The saturation field of the spin-½ XXZ J₁–J₂ chain

Each site n ∈ ℤ has a spin Sₙ of length ½ (ħ = 1), and

H = H₀ − h Sᶻ_total, with H₀ = Σₙ [−(SˣₙSˣₙ₊₁ + SʸₙSʸₙ₊₁) − 2 SᶻₙSᶻₙ₊₁ + 0.75 (SˣₙSˣₙ₊₂ + SʸₙSʸₙ₊₂) + 1.5 SᶻₙSᶻₙ₊₂].

Bracket h_sat, the least h at which the polarized state is a ground state.

Bounds, and their ratios to the one-magnon threshold h₁, are rounded outwards (lower ones down, upper ones up), sometimes with a tiny safety margin. Those ratios and the excesses come from the printed numbers.

The polarized state has ⟨H₀⟩ = −2 × 1/4 + 1.5 × 1/4 = −0.125 per site. A magnon (one spin lowered by a step) of momentum k costs h + T(k), with T(k) = 0.5 − cos k + 0.75 cos 2k.

With u = cos k, h + T = h + 1.5u² − u − 0.25. This is h + 0.25 at k = 0 and h + 2.25 at k = π. Over all k, the largest root in h occurs at cos k = 1/3. Below it a magnon lowers the energy, so h_sat ≥ h₁ = 5/12, where h + T = 1.5(u − 1/3)².

For each spin let ν = ½ − Sᶻ and β = S⁺. Then, summing the quadratic form over sites, H = const + β†(h + T)β + V, with

V = Σₙ [−2 νₙνₙ₊₁ + 1.5 νₙνₙ₊₂].

At h = 5/12, with |A|² = A†A, β†(h + T)β = Σₙ [(1/24) |3S⁺ₙ − 2S⁺ₙ₊₁ + 3S⁺ₙ₊₂|²]. Magnons attract through νₙνₙ₊₁, so h₁ might not suffice.

N magnons that change H₀ by E prove h_sat ≥ −E/N. On Bloch sums of the magnon pairs S₁S₂, S₁S₄, S₁S₆ and S₁S₈ with momentum π, H₀ changes by [[−1.75, 0.75, 0, 0], [0.75, 1, 0.75, 0], [0, 0.75, 1, 0.75], [0, 0, 0.75, 1]], with lowest level at most −1.9544, so h_sat ≥ 0.9772, above h₁. Each row below limits the span from the first magnon to the last, in sites, which cramps the larger N.

N | greatest span | states | momentum | mean span | h_sat ≥ | above h₁?
2 | 48 | 48 | π | 1.2 | 0.9772 | yes
3 | 24 | 276 | 0.61π | 11.7 | 0.7827 | yes
4 | 16 | 560 | 0 | 10.2 | 0.9633 | yes
5 | 12 | 495 | 0.35π | 9.5 | 0.7836 | yes
6 | 12 | 792 | π | 10.6 | 0.8419 | yes

The two magnons favour S₁S₂ (92.6%), S₁S₄ (6.9%) and S₁S₆ (0.5%).

From above, H is the sum of the translates of

K = −(1/2) (Sˣ₁Sˣ₂ + Sʸ₁Sʸ₂ + Sˣ₂Sˣ₃ + Sʸ₂Sʸ₃) − Sᶻ₁Sᶻ₂ − Sᶻ₂Sᶻ₃ + (3/4) (Sˣ₁Sˣ₃ + Sʸ₁Sʸ₃) + (3/2) Sᶻ₁Sᶻ₃ − h[(1/3) (Sᶻ₁ + Sᶻ₂ + Sᶻ₃)],

whose polarized state lies below all its states with 1, 2 and 3 magnons beyond h ≈ 1.87500, 0.938 and 0.000, so h_sat ≤ 1.87501. Longer runs of sites, and added terms that cancel between translates, give these upper bounds:

cluster | equal shares | best terms added | excess over 0.9772 | time
S₁S₂S₃ | 1.87501 | 1.25001 | 28% | 0.04 s
S₁…S₄ | 1.324 | 1.25001 | 28% | 0.05 s
S₁…S₅ | 1.243 | 1.056 | 8.1% | 0.06 s
S₁…S₆ | 1.423 | 1.056 | 8.1% | 0.08 s
S₁…S₇ | 1.401 | 1.00001 | 2.3% | 0.2 s
S₁…S₈ | 1.373 | 1.00001 | 2.3% | 1 s

So 0.9772 ≤ h_sat ≤ 1.00001, which is 2.3 to 2.5 times h₁. The upper bound comes from the row S₁…S₇, by a separate certificate that is not printed.

With coupling g on SᶻₙSᶻₙ₊₂, and 2, 3 and 4 magnons kept within spans of only 32, 16 and 10 sites, which can understate or hide their binding:

g | h₁ | reached at | from 2 to 4 magnons | best upper bound on S₁…S₇
2.25 | 7/6 | cos k = 1/3 | 1.7272 (N = 2) | 1.7501
3 | 23/12 | cos k = 1/3 | 2.4772 (N = 2) | 2.5001
4.5 | 41/12 | cos k = 1/3 | 3.9772 (N = 2) | 4.0001